Raising a lower bound with cutting planes, one fixed square at a time: one C–N σ bond and one N–N σ bond of methylhydrazine with its N2–N3 bond stretched to 1.65 Å

Methylhydrazine (CH₆N₂, SMILES CNN, with its heavy atoms numbered from the left), with its N2–N3 bond stretched from 1.42 to 1.65 Å. Bond lengths in Å: C–N2 1.45. We keep 4 electrons in 4 localized RHF/cc-pVDZ orbitals, and freeze the other 22. Filled in the mean field: 1 = σ(N2–N3), 2 = σ(C–N2). Empty: 3 = σ*(N2–N3), 4 = σ*(C–N2).

Let a_p and b_p remove an up and a down electron from orbital p, and E_pq = a_p†a_q + b_p†b_q. Then H = Σ h_pq E_pq + ½ Σ (pq|rs) (E_pq E_rs − δ_qr E_ps) is defined by these rounded integrals, with h_pq = h_qp and (pq|rs) = (qp|rs) = (rs|pq). Any others are set to zero. That can drop small repulsion integrals, apart from their mean field, which we add to h. With that and the rounding, this H is only a model of the active space. Energies are in millihartree.
h11 = −2115, h22 = −2435, h33 = −1558, h44 = −1351, h12 = −138, h13 = −248, h14 = 29, h23 = −50, h24 = 243, h34 = 44
(11|11) = 641, (11|22) = 428, (11|33) = 619, (11|44) = 401, (22|22) = 764, (22|33) = 453, (22|44) = 671, (33|33) = 649, (33|44) = 429, (44|44) = 652
(12|12) = 22, (13|13) = 189, (14|14) = 16, (23|23) = 24, (24|24) = 166, (34|34) = 22
(11|12) = 34, (11|14) = 6, (11|23) = 31, (11|24) = −96, (11|34) = −7, (22|12) = 4, (22|13) = 135, (22|14) = −26, (22|23) = −2, (22|24) = −61, (22|34) = 4, (33|12) = 24, (33|13) = 9, (33|14) = 10, (33|23) = 22, (33|24) = −117, (33|34) = 2, (44|12) = −2, (44|13) = 125, (44|14) = −21, (44|23) = −6, (44|24) = −24, (44|34) = 9
(12|13) = 10, (12|14) = −11, (12|23) = 21, (12|24) = −17, (12|34) = −16, (13|14) = −8, (13|24) = −57, (13|34) = 14, (14|23) = −13, (14|24) = −11, (14|34) = 15, (23|24) = −7, (23|34) = −20, (24|34) = −10

E₀ is the lowest energy of this finite-basis H for N↑ = 2 up and N↓ = 2 down electrons. Write u_p = a_p†a_p and d_p = b_p†b_p for the occupations. ⟨H⟩ is linear in the moments, the expectation values of normal-ordered products, which make up the reduced density matrices (RDMs). As H is real, we can take the state to be real, so that a product and its adjoint have the same moment. We also average every state over exchanging up and down, so that ⟨d1⟩ = ⟨u1⟩ and so on. Minimizing ⟨H⟩ over all values of the moments that meet a chosen set of necessary conditions is a semidefinite program, and gives a lower bound (the variational 2-RDM method, or bootstrap).

The N-representability conditions that we impose are:
- Sum rules: ⟨(N↑ − 2)X⟩ = ⟨(N↓ − 2)X⟩ = 0, where X is 1, a_p†a_q or b_p†b_q.
- Box bounds: a product of occupations has a moment between 0 and 1, and any other moment is within ±0.5.
- ⟨A†A⟩ ≥ 0 for each single operator A that is a product of one or two creators or annihilators.
- The square O†O has ⟨O†O⟩ ≥ 0 for every real combination O of the operators in a chosen basis, so that their moment matrix ⟨A†B⟩ is positive semidefinite. It has a block for each way of changing N↑ and N↓, up to exchanging them: a†a (with b†b and 1), a†b, aa, ba, a†a†, a†b†, a and a†. Complete blocks give the P (pair), Q (hole pair) and G (particle–hole) conditions.

This H is small enough to diagonalize, so we do that first. To make a trial state, we take the main kets of the exact lowest state, and optimize and round their amplitudes. This trial state, which we don't normalize, gives an upper bound. In its kets, pq creates the singlet pair a_p†b_q† + a_q†b_p†, and pp creates a_p†b_p†.
ψ = 200|11 22⟩ − 30|22 33⟩ − 17|11 44⟩ + 3|13 24⟩ + 3|33 44⟩ − 2|11 33⟩ − 2|12 33⟩ − 2|12 34⟩ − 2|12 44⟩ + 2|22 34⟩ + |11 34⟩ − |22 44⟩
Its energy is U ≈ −6074.420, and its correlation energy, counted from its first ket, is 47. The orbitals hold 1.95, 1.98, 0.05 and 0.02 electrons. By the gap we mean U minus the lower bound, and by a gain or loss a rise or fall of the lower bound. We also solve with complete blocks beforehand, and use that bound and E₀ to judge our progress and decide when to stop.

We start with the operators that come nearest to annihilating ψ, those whose ⟨A†A⟩ in ψ is under 0.2 times its average over all states with this number and spin:
Block a†a: all but the constant, u1, u2, a3†a1, a3†a2, a4†a1, a4†a2, d1, d2, b3†b1, b3†b2, b4†b1 and b4†b2
Block a†b: all but a3†b1, a3†b2, a4†b1 and a4†b2
Block aa: all but a2a1
Block ba: all but b1a1, b2a1, b1a2 and b2a2
Block a†a†: all but a3†a4†
Block a†b†: all but a3†b3†, a3†b4†, a4†b3† and a4†b4†
Block a: a3, a4
Block a†: a1†, a2†
The bound is then −6706.

Instead of enlarging the basis, we now add cutting planes: single conditions ⟨O†O⟩ ≥ 0, in which O has up to 4 terms with fixed coefficients. The most violated cut on a few operators is the lowest eigenvector of their moment matrix at the minimizer. We also try 1 − θ times that matrix plus θ times the trial state's, which favours an O that nearly annihilates ψ. The eigenvectors are scaled and rounded to integers.

If the square averages to −v at the minimizer and to s in ψ, then moving the minimizer a fraction v/(v + s) of the way to ψ satisfies the cut. So its gain has the ceiling gap × v/(v + s). At each step we search all the operators, in the basis or not, for small sets that give a violated cut, and shortlist up to ten by cheap estimates that use ψ. We make their cuts for θ = 0, 0.5, 0.8 and 0.95, and discard any that the minimizer satisfies. We try the rest by solving again, and keep the best. Those that we show or work through are picked afterwards: the winner, and a random sample that favours cuts from the same set. Choices are made before rounding, and ties or very near ties are broken arbitrarily. Gains, losses and computed bounds follow from the rounded gaps, so a very small gain or loss shows as zero. Moments, matrix entries, weights and other diagnostics are each rounded from unrounded values, so they can disagree in the last digits, or show as zero when small. Numbers are computed in floating point unless they are called proved. Proved bounds are rounded outwards, and the windows between them come from the printed numbers, as do percentages. By the minimizer we mean the optimal moments, taken near their analytic centre if they aren't unique.

Steps 1 to 3, showing only what we keep:
step | gap | θ | O | ⟨O†O⟩ | in ψ | ceiling | gain
1 | 632 | 0.95 | 9 a2†a4 + 9 b2†b4 − a3†a1 − b3†b1 | −34 | 2.0 | 597 | 167
2 | 465 | 0.95 | 6 a1†b1† + a3†b3† | −5.0 | 0.02 | 463 | 157
3 | 308 | 0.5 | 3 a2†b2† + a4†b4† | −2.1 | 0.55 | 244 | 110

The dual solution is a certificate: it writes ⟨H⟩ as the bound plus nonnegative terms, such as weighted squares. A term's slack is its value in ψ, so the slacks add up to the gap and show where the bound, or ψ, falls short. In a tight certificate, an operator's square can therefore have a large weight only if the operator nearly annihilates ψ. A certificate's split into squares isn't unique, so squares that we quote in different places can come from different splits.

Step 4. The gap is 198.1. We try 30 cuts, and show 8.
Terms with most slack, taking at most one from each block: the square of a2†b2† + 0.33 a4†b4† with weight 498 has 30; 52(0.5 − ⟨a1†b2†b3a4⟩) has 25; 52(0.5 − ⟨a1†b2†b4a3⟩) has 25.
The minimizer has ⟨a1†b2†b4a3⟩ = 0.5 (0.02 in ψ; coefficient −228 in ⟨H⟩, counting every term with this moment). For A = a2†b3 and B = a4†b1,
⟨A†A⟩ = ⟨u3⟩ − ⟨u2d3⟩ = 0.012
⟨A†B⟩ = −⟨a1†b2†b4a3⟩ = −0.5, ⟨B†B⟩ = ⟨u1⟩ − ⟨u1d4⟩ = 0.82
In ψ, these entries are 0.001; −0.0246, 0.97.
θ | O | ⟨O†O⟩ | in ψ | ceiling | gain
0 | 2A + B | −1.1 | 0.88 | 110 | 13.9
0.5 | 3A + B | −2.1 | 0.83 | 142 | 17.8
0.8 | 6A + B | −4.7 | 0.71 | 172 | 20.1
0.95 | 16A + B | −12 | 0.4 | 192 | 13.4
0.8 | 4 a1†b4 − 4 a2†b3 + a3†b2 − a4†b1 | −14 | 1.5 | 179 | 45.8
0 | 3 b4a3 + 3 b3a4 − 2 b2a1 − 2 b1a2 | −17 | 7.0 | 140 | 35.6
0.5 | 2 a1†b1† + 2 a2†b2† + a3†b3† − a3†b4† | −5.7 | 1.4 | 159 | 31.6
0 | 2 a1†b2† − a3†b4† | −1.1 | 0.88 | 110 | 13.9
We keep the square of 4 a1†b4 − 4 a2†b3 + a3†b2 − a4†b1. Since a2†b3 puts an electron into the nearly full σ(C–N2), it nearly annihilates ψ, and its square averages to only 0.0010 there.

Step 5. The gap is 152.3. We try 33 cuts, and show 8.
The minimizer has ⟨a2†b2†b4a3⟩ = 0.5 (0.00 in ψ; coefficient −28 in ⟨H⟩) and ⟨a1†b1†b4a3⟩ = 0.5 (0.01 in ψ; coefficient −32 in ⟨H⟩). For A = b3a4, B = b1a1, C = b2a2 and D = b3a3,
⟨A†A⟩ = ⟨u3d4⟩ = 0.01
⟨A†B⟩ = ⟨a1†b1†b4a3⟩ = 0.5, ⟨B†B⟩ = ⟨u1d1⟩ = 0.96
⟨A†C⟩ = ⟨a2†b2†b4a3⟩ = 0.5, ⟨B†C⟩ = ⟨a1†b1†b2a2⟩ = 0.00, ⟨C†C⟩ = ⟨u2d2⟩ = 0.98
⟨A†D⟩ = ⟨d3a3†a4⟩ = 0.00, ⟨B†D⟩ = ⟨a1†b1†b3a3⟩ = −0.20, ⟨C†D⟩ = ⟨a2†b2†b3a3⟩ = −0.5, ⟨D†D⟩ = ⟨u3d3⟩ = 0.03
In ψ, these entries are 0.001; 0.01, 0.98; 0.005, 0.00, 0.99; −0.001, −0.146, −0.01, 0.0223.
θ | O | ⟨O†O⟩ | in ψ | ceiling | gain
0 | 2A − B − C − D | −3.4 | 1.6 | 104 | 22.8
0.5 | 2D − 2A + B + C | −4.7 | 1.4 | 117 | 24.9
0.8 | 4D − 4A + B + C | −11 | 1.0 | 140 | 31.7
0.95 | 11D − 10A + 2B + C | −40 | 0.8 | 149 | 29.4
0 | 3 a2†a3 − 3 b2†b3 − 2 b4†b1 | −8.2 | 3.6 | 106 | 10.9
0 | 2 b2†b3 − a4†a1 | −1.0 | 0.93 | 79 | 13.4
0.5 | 2 b4a3 + 2 b3a4 − b1a1 − b2a2 | −6.0 | 1.9 | 116 | 20.8
0.8 | 7 a2†b1† − a3†b4† | −5.9 | 0.89 | 132 | 20.4
We keep the square of 4 b3a3 − 4 b3a4 + b1a1 + b2a2. To see why b3a3 and b1a1 go together, note that b3a3|22 33⟩ = b1a1|11 22⟩. These kets have amplitudes −30 and 200 in ψ, so they cancel in b3a3 + 0.15 b1a1. Its square averages to 0.00030 in ψ, against 0.022 for b3a3 alone.

Step 6. The gap is 120.6. We try 24 cuts, and show 6.
Terms with most slack: the square of a2†b2† + 0.33 a4†b4† with weight 498 has 30; 52(0.5 − ⟨a1†b2†b3a4⟩) has 25.
The minimizer has ⟨a1†b2†b3a4⟩ = 0.5 (0.01 in ψ; coefficient −52 in ⟨H⟩) and ⟨u1d2⟩ = 0.81 (0.97 in ψ). For A = a1†b2† and B = a4†b3†,
⟨A†A⟩ = 1 − ⟨u1⟩ − ⟨u2⟩ + ⟨u1d2⟩ = 0.0151
⟨A†B⟩ = ⟨a1†b2†b3a4⟩ = 0.5, ⟨B†B⟩ = 1 − ⟨u3⟩ − ⟨u4⟩ + ⟨u3d4⟩ = 0.85
In ψ, these entries are 0.0011; 0.0098, 0.969.
θ | O | ⟨O†O⟩ | in ψ | ceiling | gain
0 | 2A − B | −1.1 | 0.93 | 65 | 13.2
0.5 | 3A − B | −2.0 | 0.92 | 83 | 17.4
0.8 | 7A − B | −5.4 | 0.89 | 104 | 19.2
0.95 | 21A − B | −13 | 1.0 | 112 | 6.0
0 | 2 b4a4 − b2a1 − b1a2 | −2.3 | 1.9 | 66 | 11.2
0 | 2 a2†b1† − a3†b4† | −1.1 | 0.93 | 65 | 13.2
We keep the square of 7 a1†b2† − a4†b3†. Since a1†b2† puts an electron into the nearly full σ(C–N2), it nearly annihilates ψ, and its square averages to only 0.0011 there.

Step 7. The gap is 101.4. We try 24 cuts, and show 7.
The minimizer has ⟨a1†b2†b4a4⟩ = 0.5 (0.01 in ψ; coefficient −44 in ⟨H⟩). For A = a1†b2†, B = a2†b1† and C = a4†b4†,
⟨A†A⟩ = 1 − ⟨u1⟩ − ⟨u2⟩ + ⟨u1d2⟩ = 0.027
⟨A†B⟩ = ⟨a1†b2†b1a2⟩ = 0.003, ⟨B†B⟩ = 1 − ⟨u1⟩ − ⟨u2⟩ + ⟨u1d2⟩ = 0.027
⟨A†C⟩ = ⟨a1†b2†b4a4⟩ = 0.5, ⟨B†C⟩ = ⟨a1†b2†b4a4⟩ = 0.5, ⟨C†C⟩ = 1 − 2⟨u4⟩ + ⟨u4d4⟩ = 0.88
In ψ, these entries are 0.0011; 0.0007, 0.0011; 0.0095, 0.0095, 0.99.
θ | O | ⟨O†O⟩ | in ψ | ceiling | gain
0 | A + B − C | −1.1 | 1.0 | 53 | 11.6
0.5 | 2A + 2B − C | −2.9 | 0.93 | 77 | 15.7
0.8 | 4A + 4B − C | −6.2 | 0.90 | 89 | 16.3
0.95 | 11A + 11B − C | −14 | 1.0 | 95 | 6.2
0 | 3 a1†a4 − 2 a1†a3 − 2 b3†b1 + 2 b4†b1 | −12 | 6.5 | 66 | 3.9
0 | 2 a1†a4 − b4†b2 | −1.0 | 1.0 | 51 | 10.9
0 | 2 a1†b2† − a4†b4† | −1.0 | 1.0 | 51 | 11.1
We keep the square of 4 a1†b2† + 4 a2†b1† − a4†b4†.

Step 8. The gap is 85.1. We try 23 cuts, and show 7.
The minimizer has ⟨a1†b1†b3a3⟩ = −0.5 (−0.15 in ψ; coefficient 378 in ⟨H⟩). For A = b3a3 and B = b1a1,
⟨A†A⟩ = ⟨u3d3⟩ = 0.098
⟨A†B⟩ = ⟨a1†b1†b3a3⟩ = −0.5, ⟨B†B⟩ = ⟨u1d1⟩ = 0.84
In ψ, these entries are 0.022; −0.146, 0.98.
θ | O | ⟨O†O⟩ | in ψ | ceiling | gain
0 | 2A + B | −0.77 | 0.48 | 52 | 3.3
0.5 | 3A + B | −1.3 | 0.30 | 69 | 4.5
0.8 | 4A + B | −1.6 | 0.16 | 77 | 5.1
0.95 | 6A + B | −1.6 | 0.02 | 84 | 6.3
0.5 | 3 b2†b3 − a3†a2 | −2.0 | 1.0 | 57 | 2.0
0.95 | 6 a1†b3 − a3†b1 | −0.33 | 0.020 | 80 | 0.7
0 | 2 a1†b1† + a3†b3† | −0.62 | 0.48 | 48 | 3.0
We keep the square of 6 b3a3 + b1a1.

Step 9. The gap is 78.8. We try 22 cuts, and show 8.
Slack in each block or other part of the certificate, leaving out any that rounds to zero: box bounds 12, a†a 4, cuts 55, a†b 4, ba 2, a†b† 2.
The minimizer has ⟨a1†b1†b4a3⟩ = 0.5 (0.01 in ψ; coefficient −32 in ⟨H⟩) and ⟨a1†b1†b4a4⟩ = −0.5 (0.00 in ψ; coefficient 32 in ⟨H⟩). For A = b1a1, B = b4a3, C = b3a4 and D = b4a4,
⟨A†A⟩ = ⟨u1d1⟩ = 1
⟨A†B⟩ = ⟨a1†b1†b4a3⟩ = 0.5, ⟨B†B⟩ = ⟨u3d4⟩ = 0
⟨A†C⟩ = ⟨a1†b1†b4a3⟩ = 0.5, ⟨B†C⟩ = ⟨a3†b4†b3a4⟩ = 0, ⟨C†C⟩ = ⟨u3d4⟩ = 0
⟨A†D⟩ = ⟨a1†b1†b4a4⟩ = −0.5, ⟨B†D⟩ = ⟨d4a3†a4⟩ = 0, ⟨C†D⟩ = ⟨d4a3†a4⟩ = 0, ⟨D†D⟩ = ⟨u4d4⟩ = 0
In ψ, these entries are 0.98; 0.01, 0.001; 0.01, 0.001, 0.001; −0.005, 0.00, 0.00, 0.007.
θ | O | ⟨O†O⟩ | in ψ | ceiling | gain
0 | A − B − C + D | −2.0 | 0.94 | 54 | 3.0
0.5 | 2B + 2C − 2D − A | −5.0 | 0.92 | 67 | 4.2
0.8 | 3B + 3C − 3D − A | −8.0 | 0.93 | 71 | 4.6
0.95 | 10B + 10C − 3D − A | −22 | 1.0 | 75 | 2.8
0.95 | 37 a2†a3 − b3†b2 | −36 | 2.7 | 73 | 1.7
0.8 | 8 b2†b3 − a3†a2 | −7.0 | 1.2 | 67 | 2.6
0.95 | 36 a2†b3 + a3†b2 | −35 | 3.0 | 73 | 1.2
0.8 | 7 b3a3 − b2a2 | −6.0 | 2.2 | 58 | 1.5
We keep the square of 3 b4a3 + 3 b3a4 − 3 b4a4 − b1a1.

Step 10. The gap is 74.2. We try 30 cuts, and show 8.
The minimizer has ⟨a2†b2†b4a4⟩ = −0.17 (−0.08 in ψ; coefficient 332 in ⟨H⟩) and ⟨u2⟩ = 1 (0.992 in ψ). For A = a2†b2† and B = a4†b4†,
⟨A†A⟩ = 1 − 2⟨u2⟩ + ⟨u2d2⟩ = 0
⟨A†B⟩ = ⟨a2†b2†b4a4⟩ = −0.167, ⟨B†B⟩ = 1 − 2⟨u4⟩ + ⟨u4d4⟩ = 1
In ψ, these entries are 0.00736; −0.0845, 0.99.
θ | O | ⟨O†O⟩ | in ψ | ceiling | gain
0 | 5A + B | −0.67 | 0.33 | 50 | 2.0
0.5 | 7A + B | −1.3 | 0.17 | 66 | 1.2
0.8 | 9A + B | −2.0 | 0.07 | 72 | 0.9
0.95 | 11A + B | −2.7 | 0.02 | 74 | 0.8
0.95 | 7 b3a3 + b1a1 | −0.17 | 0.017 | 67 | 0.2
0.5 | 2 b4a2 − 2 b4a3 − 2 b3a4 + b2a2 | −5.0 | 1.0 | 62 | 3.8
0.5 | 8 a1†b1† + a3†b3† | −0.33 | 0.054 | 64 | 0.2
0.5 | 2 a1†b4† + 2 a2†b2† + 2 a3†b2† − a3†b4† | −5.0 | 1.1 | 61 | 5.0
We keep the square of 2 a1†b4† + 2 a2†b2† + 2 a3†b2† − a3†b4†.

Step 11. The gap is 69.2. We try 19 cuts, and show 9.
The minimizer has ⟨a1†b1†b4a4⟩ = −0.5 (0.00 in ψ; coefficient 32 in ⟨H⟩) and ⟨a1†b1†b3a3⟩ = −0.5 (−0.15 in ψ; coefficient 378 in ⟨H⟩). For A = b1a1, B = b3a3 and C = b4a4,
⟨A†A⟩ = ⟨u1d1⟩ = 0.83
⟨A†B⟩ = ⟨a1†b1†b3a3⟩ = −0.5, ⟨B†B⟩ = ⟨u3d3⟩ = 0.1435
⟨A†C⟩ = ⟨a1†b1†b4a4⟩ = −0.5, ⟨B†C⟩ = ⟨a3†b3†b4a4⟩ = −0.007, ⟨C†C⟩ = ⟨u4d4⟩ = 0.02
In ψ, these entries are 0.976; −0.146, 0.022; −0.005, 0.002, 0.007.
θ | O | ⟨O†O⟩ | in ψ | ceiling | gain
0 | A + B + C | −1.0 | 0.71 | 40 | 0.1
0.5 | 2B + 2C + A | −2.6 | 0.50 | 58 | 0.4
0.8 | 3B + 3C + A | −3.8 | 0.37 | 63 | 0.5
0.95 | 5B + 2C + A | −2.6 | 0.11 | 66 | 0.5
0.5 | 3 a1†a3 + b3†b1 | −0.77 | 0.30 | 50 | 0.0
0 | 2 b1†b3 + a3†a1 | −0.54 | 0.48 | 37 | 0.0
0.8 | 4 a1†b3 − a3†b1 | −0.79 | 0.16 | 58 | 0.0
0 | 2 b3a3 + b1a1 | −0.59 | 0.48 | 38 | 0.0
0 | 2 a1†b1† + a3†b3† | −0.59 | 0.48 | 38 | 0.0
We keep the square of 5 b3a3 + 2 b4a4 + b1a1.

Step 12. The gap is 68.7. We try 22 cuts, and show 8.
The minimizer has ⟨a2†b2†b4a4⟩ = −0.17 (−0.08 in ψ; coefficient 332 in ⟨H⟩). For A = a2†b4 and B = a4†b2,
⟨A†A⟩ = ⟨u4⟩ − ⟨u2d4⟩ = 0
⟨A†B⟩ = −⟨a2†b2†b4a4⟩ = 0.167, ⟨B†B⟩ = ⟨u2⟩ − ⟨u2d4⟩ = 1
In ψ, these entries are 0.0074; 0.0845, 0.99.
θ | O | ⟨O†O⟩ | in ψ | ceiling | gain
0 | 5A − B | −0.67 | 0.33 | 46 | 1.4
0.5 | 7A − B | −1.3 | 0.17 | 61 | 0.5
0.8 | 9A − B | −2.0 | 0.07 | 66 | 0.3
0.95 | 11A − B | −2.7 | 0.03 | 68 | 0.2
0 | 3 b4a3 + 3 b3a4 − b2a1 − b1a2 | −2.5 | 1.6 | 42 | 0.8
0.95 | 12 b4a3 + 12 b3a4 − b2a2 | −23 | 1.2 | 65 | 0.5
0.8 | 7 a1†b1† + a3†b3† | −0.17 | 0.014 | 63 | 0.0
0.95 | 11 a2†b2† + a4†b4† | −2.7 | 0.02 | 68 | 0.2
We keep the square of 5 a2†b4 − a4†b2. Note that a2†b4|11 44⟩ = −a4†b2|11 22⟩. These kets have amplitudes −17 and 200 in ψ, so they cancel in a2†b4 − 0.085 a4†b2. Its square averages to 0.00022 in ψ, against 0.0074 for a2†b4 alone.

Step 13. The gap is 67.3. We try 24 cuts, and show 7.
The minimizer has ⟨a1†b1†b3a3⟩ = −0.5 (−0.15 in ψ; coefficient 378 in ⟨H⟩). For A = b3a3 and B = b1a1,
⟨A†A⟩ = ⟨u3d3⟩ = 0.144
⟨A†B⟩ = ⟨a1†b1†b3a3⟩ = −0.5, ⟨B†B⟩ = ⟨u1d1⟩ = 0.82
In ψ, these entries are 0.022; −0.146, 0.98.
θ | O | ⟨O†O⟩ | in ψ | ceiling | gain
0 | 2A + B | −0.60 | 0.48 | 37 | 2.4
0.5 | 3A + B | −0.88 | 0.30 | 50 | 4.3
0.8 | 4A + B | −0.88 | 0.16 | 57 | 5.8
0.5 | 2 a1†a3 − 2 a2†a4 + b3†b1 − b4†b2 | −4.9 | 1.0 | 56 | 3.3
0.8 | 4 a1†a3 + b3†b1 | −0.60 | 0.17 | 52 | 2.2
0 | 2 a1†b3 − a3†b1 | −0.55 | 0.48 | 36 | 2.0
0.5 | 3 a1†b1† + a3†b3† | −0.88 | 0.30 | 50 | 4.3
We keep the square of 4 b3a3 + b1a1.

Step 14. The gap is 61.5. We try 32 cuts, and show 8.
Terms with most slack: the square of a2†b2† + 0.33 a4†b4† with weight 195 has 12; the square of a2†a4 + b2†b4 − 0.11 a3†a1 − 0.11 b3†b1 with weight 396 has 10; the square of a2†b4 − 0.2 a4†b2 with weight 504 has 7.
The minimizer has ⟨u2d2⟩ = 0.92 (0.99 in ψ) and ⟨a2†b2†b4a4⟩ = −0.19 (−0.08 in ψ; coefficient 332 in ⟨H⟩). For A = a2†b2† and B = a4†b4†,
⟨A†A⟩ = 1 − 2⟨u2⟩ + ⟨u2d2⟩ = 0.0233
⟨A†B⟩ = ⟨a2†b2†b4a4⟩ = −0.1892, ⟨B†B⟩ = 1 − 2⟨u4⟩ + ⟨u4d4⟩ = 0.926
In ψ, these entries are 0.00736; −0.0845, 0.9905.
θ | O | ⟨O†O⟩ | in ψ | ceiling | gain
0 | 5A + B | −0.38 | 0.33 | 33 | 4.1
0.5 | 7A + B | −0.58 | 0.17 | 48 | 1.4
0.8 | 9A + B | −0.59 | 0.066 | 55 | 0.5
0.95 | 11A + B | −0.42 | 0.022 | 58 | 0.1
0.8 | 7 a1†b4 + a3†b2 | −3.8 | 0.68 | 52 | 1.1
0 | 5 b4a3 − 2 b2a1 − b1a2 | −5.1 | 4.3 | 33 | 1.0
0.8 | 5 b4a3 + 5 b3a4 − b2a1 − b1a2 | −8.2 | 1.3 | 53 | 1.6
0.95 | 13 a1†b2† + 13 a2†b1† − a3†b4† − a4†b3† | −11 | 0.8 | 57 | 0.9
We keep the square of 5 a2†b2† + a4†b4†. Note that a2†b2†|11 44⟩ = a4†b4†|11 22⟩. These kets have amplitudes −17 and 200 in ψ, so they cancel in a2†b2† + 0.085 a4†b4†. Its square averages to 0.00015 in ψ, against 0.0074 for a2†b2† alone.

Steps 15 to 22, showing only what we keep:
step | gap | θ | O | ⟨O†O⟩ | in ψ | ceiling | gain
15 | 57.4 | 0 | 4 b4a4 + b2a2 | −0.40 | 0.43 | 27.7 | 2.7
16 | 54.7 | 0.8 | 6 b4a3 + 6 b3a4 − b2a1 − b1a2 | −10 | 1.2 | 49 | 1.6
17 | 53.1 | 0.8 | 6 b2†b3 + 5 b2†b4 + a3†a2 + a4†a2 | −9.2 | 1.3 | 47 | 2.7
18 | 50.4 | 0.95 | 16 a2†a4 − 16 b1†b3 − 3 a3†a1 + 2 b4†b2 | −32 | 0.7 | 49 | 5.6
19 | 44.8 | 0.95 | 16 b2†b4 − 15 b1†b3 − 3 a3†a1 + 2 a4†a2 | −32 | 0.3 | 44 | 13.3
20 | 31.5 | 0 | 9 b4a4 + b2a2 | −0.80 | 0.072 | 28.9 | 5.6
21 | 25.90 | 0 | 8 a2†b2† + a4†b4† | −0.48 | 0.11 | 21.1 | 1.70
22 | 24.20 | 0 | 3 b2†b3 − 2 a1†a2 + 2 a3†a4 + a3†a2 | −0.90 | 1.0 | 11.5 | 0.88

With 22 cuts, the bound is −6097.74 and the gap is 23.32. We stop here to keep the program small. These are the cuts' weights in the final certificate, and what each is now worth:
step | gain when added | weight now | loss if removed now
1 | 167 | 0 | 0.00
2 | 157 | 6.7 | 3.05
3 | 110 | 0 | 0.00
4 | 45.8 | 1.0 | 3.77
5 | 31.7 | 4.0 | 26.2
6 | 19.2 | 0 | 0.00
7 | 16.3 | 2.7 | 18.9
8 | 6.3 | 0.58 | 0.01
9 | 4.6 | 0 | 0.00
10 | 5.0 | 0 | 0.00
11 | 0.5 | 6.0 | 3.39
12 | 1.4 | 0 | 0.00
13 | 5.8 | 0 | 0.00
14 | 4.1 | 0 | 0.00
15 | 2.7 | 0 | 0.00
16 | 1.6 | 2.2 | 3.46
17 | 2.7 | 0.18 | 0.33
18 | 5.6 | 1.1 | 23.9
19 | 13.3 | 1.0 | 20.1
20 | 5.6 | 6.2 | 3.40
21 | 1.70 | 5.1 | 1.84
22 | 0.88 | 1.0 | 0.88
Putting the cuts' terms into the basis instead (16 more operators), so that the solver can choose the coefficients, leaves a gap of 3.46.

For comparison, we can always take the most violated cut that we find, with θ = 0. That gives these cuts and gaps: 2 a1†a4 − 2 a2†a3 − b3†b2 + b4†b1 → 593; 2 a1†a3 + 2 b1†b3 − a4†a2 − b4†b2 → 461; 3 b2†b4 + 2 u1 + 2 a1†a3 + 2 a4†a2 → 458; 2 b1†b3 + a3†a1 + d2 − b2†b4 → 456; 2 b1†b3 − 2 b2†b4 + a3†a1 − a4†a2 → 419; 2 a1†a3 − 2 b2†b4 − a4†a2 + b3†b1 → 285.8; 2 a1†b3 − 2 a1†b4 − a3†b1 + a4†b1 → 271.8; 2 a2†a3 − 2 a2†a4 + b3†b2 − b4†b2 → 250.8; 3 b4a4 − b2a1 − b1a2 + b2a2 → 228.8; 2 b4a4 − b1a1 + b2a2 + b3a4 → 222.8. After as many cuts, the search above had 69.2.

Completing every block, which gives all of P, Q and G, would leave a gap of 1.266. Adding the T1 and T2 conditions as well, ⟨O†O + OO†⟩ ≥ 0 for every cubic O, would leave 0.150.

The sum-of-squares certificate for the conditions that we chose, rounded to rational numbers and verified in exact arithmetic, proves E₀ ≥ −6097.75.

With the trial state, we have proved −6097.75 ≤ E₀ ≤ −6074.41, a window of 23.34, or 50% of ψ's correlation energy. Our earlier diagonalization gave E₀ ≈ −6074.57, so the lower bound is off by 23.18 and the upper by 0.16.